Free energy of a lattice gas with plaquette interactions

Each site of the infinite square lattice is empty (0) or occupied (1). Every 2×2 block has Boltzmann weight 2 with no particle, just an adjacent pair or three particles; 1 with one particle or just a diagonal pair; and is otherwise forbidden. Bound κ = lim Z^(1/N), where Z sums these weights on a rectangle of N sites with free boundaries. The free energy per site is −kT ln κ.

Bounds are rounded outwards (lower ones down, upper ones up), and the gaps between them come from the printed numbers.

Let λₙ and μₙ be the growth factors of Z per row on an open strip and on a cylinder, with rows of n sites. Building Z column by column instead uses a matrix S that is symmetric, because the weights are mirror symmetric. Rayleigh's principle for S, with half of a strip as trial vector, gives κ^(n−m) ≥ λₙ/λₘ for odd m < n, and tr Sⁿ gives κⁿ ≤ μₙ for even n (Calkin–Wilf).

Each growth factor is the top eigenvalue of a transfer matrix T. Rows equivalent under spatial symmetry form one class. Entry (i, j) sums the weights of all rows of class j that can follow one of class i. Rows that are forbidden, or that nothing can follow, are left out.

Strip of 1, on 0, 1: T = [1 1; 1 1], so λ₁ = 2.
Strip of 2, on 00, 01, 11: T = [2 2 2; 1 3 2; 2 4 0], so λ₂ = 6.
Cylinder of 2, joined both ways round, on 00, 01, 11: T = [4 2 4; 1 5 4; 4 8 0] has the characteristic factor x² − 6x − 48, so μ₂ = 3 + √57 ≈ 10.550.
Strip of 3, on 000, 001, 010, 011, 101, 111: T = [4 4 1 4 1 4; 2 5 1 4 2 4; 1 2 4 8 1 4; 2 4 4 4 2 0; 1 4 1 4 4 4; 4 8 4 0 4 0] maps (32, 32, 35, 28, 32, 36) to (579, 579, 636, 508, 579, 652), so 579/32 ≤ λ₃ ≤ 636/35. Numerically, λ₃ ≈ 18.118.
Cylinder of 3, on 000, 001, 011, 111: T = [8 6 6 8; 2 10 10 8; 2 10 8 0; 8 24 0 0] maps (43, 44, 27, 51) to (1178, 1204, 742, 1400), so 1204/44 ≤ μ₃ ≤ 742/27. Numerically, μ₃ ≈ 27.407.
Strip of 4, on 0000, 0001, 0010, 0011, 0101, 0110, 0111, 1001, 1011, 1111: T = [8 8 4 8 2 2 8 2 4 8; 4 10 3 6 3 2 8 4 6 8; 2 3 9 10 5 4 12 1 6 8; 4 6 10 4 6 4 8 2 4 0; 1 3 5 6 9 4 12 2 10 8; 2 4 8 8 8 0 0 2 8 0; 4 8 12 8 12 0 0 4 8 0; 2 8 2 4 4 2 8 8 8 8; 2 6 6 4 10 4 8 4 4 0; 8 16 16 0 16 0 0 8 0 0] maps (26, 26, 29, 23, 29, 19, 27, 26, 23, 32) to (1428, 1428, 1586, 1252, 1586, 1040, 1480, 1428, 1252, 1760), so 1252/23 ≤ λ₄ ≤ 1760/32. Numerically, λ₄ ≈ 54.746.
Cylinder of 4, on 0000, 0001, 0011, 0101, 0111, 1111: T = [16 16 16 2 16 16; 4 21 20 5 24 16; 4 20 12 8 16 0; 1 10 16 17 40 16; 4 24 16 20 16 0; 16 64 0 32 0 0] maps (35, 38, 24, 43, 33, 51) to (2982, 3241, 2060, 3666, 2824, 4368), so 2982/35 ≤ μ₄ ≤ 2060/24. Numerically, μ₄ ≈ 85.450.

Each eigenvalue lies between a Rayleigh quotient and the largest ratio (Tv)ᵢ/vᵢ of a positive vector (Collatz–Wielandt), and what follows uses those enclosures unrounded, or the exact values. The table skips some odd n, takes the best m, and gives the least gap so far in ln κ over the estimated entropy, Δ ≈ 0.568 per site.
n | m | κ ≥ | κ ≤ | gap/Δ | time
2 | 1 | 3.0000 | 3.2481 | 14% | <0.01 s
3 | 1 | 3.0097 | – | 13% | <0.01 s
4 | 3 | 3.0216 | 3.0404 | 1.1% | <0.01 s
5 | 3 | 3.0219 | – | 1.1% | <0.01 s
6 | 5 | 3.0221 | 3.0244 | 0.13% | <0.01 s
8 | 7 | 3.02223 | 3.02254 | 0.018% | <0.01 s
10 | 9 | 3.022239 | 3.022288 | 0.0029% | 0.01 s
12 | 11 | 3.0222406 | 3.0222491 | 0.00050% | 0.04 s
14 | 13 | 3.0222408 | 3.0222425 | 9.9×10⁻⁵% | 0.2 s
16 | 15 | 3.02224096 | 3.02224127 | 1.8×10⁻⁵% | 0.8 s

Parity matters here: λ₇/λ₆ = 3.022251 exceeds κ and μ₃^(1/3) = 3.0150 is below κ.

Altogether 1.105998595 ≤ ln κ ≤ 1.105998699. With all weights raised to the powers 1 ∓ 0.001, μ₁₆ gives κ ≤ 3.02061690 and κ ≤ 3.02386695. As ln κ is convex in that power, chords to κ ≥ 3.02224096 bound its slope, the mean log weight per site: 0.53751 ≤ ⟨ln w⟩ ≤ 0.53787. So the entropy has 0.56812 ≤ ln κ − ⟨ln w⟩ ≤ 0.56849.